Ground-state bootstrap of two coupled Kerr oscillators and one linear mode with two-photon driving

Bosonic modes a, b and c have, with no cut-off on the number of quanta,
  H = a†²a² − 2a†a + b†²b² + b†b − (b†² + b²) + 4c†c + 0.5(a†²b² + b†²a²) − 0.25(b†c†b + b†bc).
Bound its lowest eigenvalue E₀ on both sides.

Bounds, including derived ones, are rounded outwards (lower ones down, upper ones up). Widths and growth factors come from the printed numbers.

Means are taken in a ground state, averaged over b → −b, a → −a and complex conjugation, so they are real. The equations of motion are
  [a, H] = 2a†a² + a†b² − 2a
  [b, H] = b†a² + 2b†b² − 0.25c†b − 0.25bc − 2b† + b
  [c, H] = −0.25b†b + 4c
Stationarity, ⟨[O, H]⟩ = 0, gives
  O = c: −0.25⟨b†b⟩ + 4⟨c⟩ = 0
  O = a²: 4⟨a†a³⟩ + 2⟨a†ab²⟩ − 2⟨a²⟩ + ⟨b²⟩ = 0
  O = b²: 2⟨b†a²b⟩ + 4⟨b†b³⟩ − 0.5⟨b²c⟩ − 0.5⟨c†b²⟩ + ⟨a²⟩ + 4⟨b²⟩ − 4⟨b†b⟩ − 2 = 0
  O = c²: −0.5⟨b†bc⟩ + 8⟨c²⟩ = 0
  O = b†²a²: 4⟨a†b†²a³⟩ − 2⟨a†²b†a²b⟩ − 4⟨b†³a²b⟩ + 2⟨a†b†²ab²⟩ + 0.5⟨b†²a²c⟩ + 0.5⟨b†²c†a²⟩ − ⟨a†²a²⟩ + 4⟨b†a²b⟩ − 6⟨b†²a²⟩ + ⟨b†²b²⟩ + 2⟨a²⟩ = 0
No operator lowers the ground energy, so ⟨O†[H, O]⟩ ≥ 0:
  O = a: −2⟨a†²a²⟩ − ⟨b†²a²⟩ + 2⟨a†a⟩ ≥ 0
  O = a†: 2⟨a†²a²⟩ + ⟨b†²a²⟩ + 2⟨a†a⟩ − 2 ≥ 0
  O = b: −⟨b†²a²⟩ − 2⟨b†²b²⟩ + 0.5⟨b†bc⟩ + 2⟨b²⟩ − ⟨b†b⟩ ≥ 0
  O = b†: ⟨b†²a²⟩ + 2⟨b†²b²⟩ − 0.5⟨b†bc⟩ − 2⟨b²⟩ + 5⟨b†b⟩ − 0.5⟨c⟩ + 1 ≥ 0
  O = a†a: −2⟨b†²a²⟩ ≥ 0
  O = a†b: −⟨a†b†²a³⟩ + 2⟨a†²b†a²b⟩ + ⟨b†³a²b⟩ − 2⟨a†b†²ab²⟩ + 0.5⟨a†b†abc⟩ − ⟨b†²a²⟩ + 2⟨a†ab²⟩ + ⟨a†b†ab⟩ − 2⟨b†²b²⟩ + 0.5⟨b†bc⟩ + 2⟨b²⟩ − 3⟨b†b⟩ ≥ 0

For a short certificate, H equals −4 + Σ v†Gv, where the positive pivots of G's Gaussian elimination show that it is a sum of squares:
  v = (b², a², c, b†b, a†a, 1), G = [0.981, 0.5, 0, 0, 0, −0.54; 0.5, 0.42, 0, 0, 0, 0; 0, 0, 4, −0.25, 0, 0; 0, 0, −0.25, 0.019, 0, −0.0045; 0, 0, 0, 0, 0.58, −1.29; −0.54, 0, 0, −0.0045, −1.29, 3.67], pivots ≈ 0.98, 0.17, 4.0, 0.0034, 0.58, 0.039
    v†Gv = a†²a² + 0.5(a†²b² + b†²a²) + b†²b² − 0.25(b†c†b + b†bc) − 2a†a − 0.54(b†² + b²) + 0.01b†b + 4c†c + 3.67
  v = (b, b†), G = [0.66, −0.46; −0.46, 0.33], pivots ≈ 0.66, 0.0094
    v†Gv = −0.46(b†² + b²) + 0.99b†b + 0.33
So E₀ ≥ −4.

By themselves, squares O†O with O above weight 2 add nothing, since their leading terms can't cancel. They count in the rows that impose both ⟨O†O⟩ ≥ 0 and ⟨O†[H, O]⟩ ≥ 0. The weights are 1 for a and b and 2 for c. The table has the least and greatest ⟨H⟩ that the constraints allow, for all O up to a weight, from exactly checked semidefinite duals. The width between them is relative to 0.733, the best upper bound's gain over the best coherent state, whose energy is about −2.362.

constraints | free moments | lower | upper | width | seconds
squares only | 24 | −3.487 | none | — | 0.06
both, weight 2 | 29 | −3.485 | −0.897 | 3.5 | 0.2
both, weight 3 | 96 | −3.273 | −2.363 | 1.2 | 3
both, weight 4 | 224 | −3.094803 | −2.926 | 0.23 | 18

A trial state with 18 oscillator states a mode gives E₀ ≤ −3.094779. With constraints left out at weight 3, each bound's distance from the opposite end of the best interval, [−3.094803, −3.094779], grows by the factor in brackets:

restriction | lower | upper
O above weight 2 only annihilates | −3.466 (×2.1) | −0.900 (×3.0)
O above weight 2 has at most one creation operator | −3.397 (×1.7) | −0.953 (×2.9)
no O above weight 2 mixes modes | −3.485 (×2.2) | −0.897 (×3.0)
⟨O†[H, O]⟩ ≥ 0 only to weight 2, stationarity kept | −3.443 (×2.0) | −0.908 (×3.0)
⟨O†O⟩ only to weight 2 | −3.453 (×2.0) | −1.620 (×2.0)

With ⟨H⟩ at most the trial state's energy, the constraints bound other means, beside uncertified values.

mean of | certified at weight 3 | an optimum with squares only
a†a | [1.45, 2.20] | 1.98
b†b | [0.48, 1.10] | 0.81
c†c | [0.0021, 0.0074] | 0.0067
a†²a² | [1.0, 3.1] | 2.36
a†² + a² | [−2.8, −1.0] | −2.53
a†b†ab | [0.7, 2.1] | 1.53

The best coherent state, rounded to a = −1.3i, b = −1.2 and c = 0.1, gives E₀ ≤ −2.355. On the Fock states |0, 2, 0⟩, |2, 0, 0⟩, |2, 2, 0⟩, |2, 4, 0⟩, |4, 0, 0⟩,
  H = [4, 1, 0, 0, 0; 1, −2, −√2, 0, 0; 0, −√2, 2, −2√3, √6; 0, 0, −2√3, 14, 0; 0, 0, √6, 0, 4],
and the vector (−0.15, 1, 0.45, 0.09, −0.16) gives E₀ ≤ −2.77. The ratio ⟨a†²a²⟩/⟨a†a⟩² is in [0.2, 1.5], which doesn't decide between bunching and antibunching.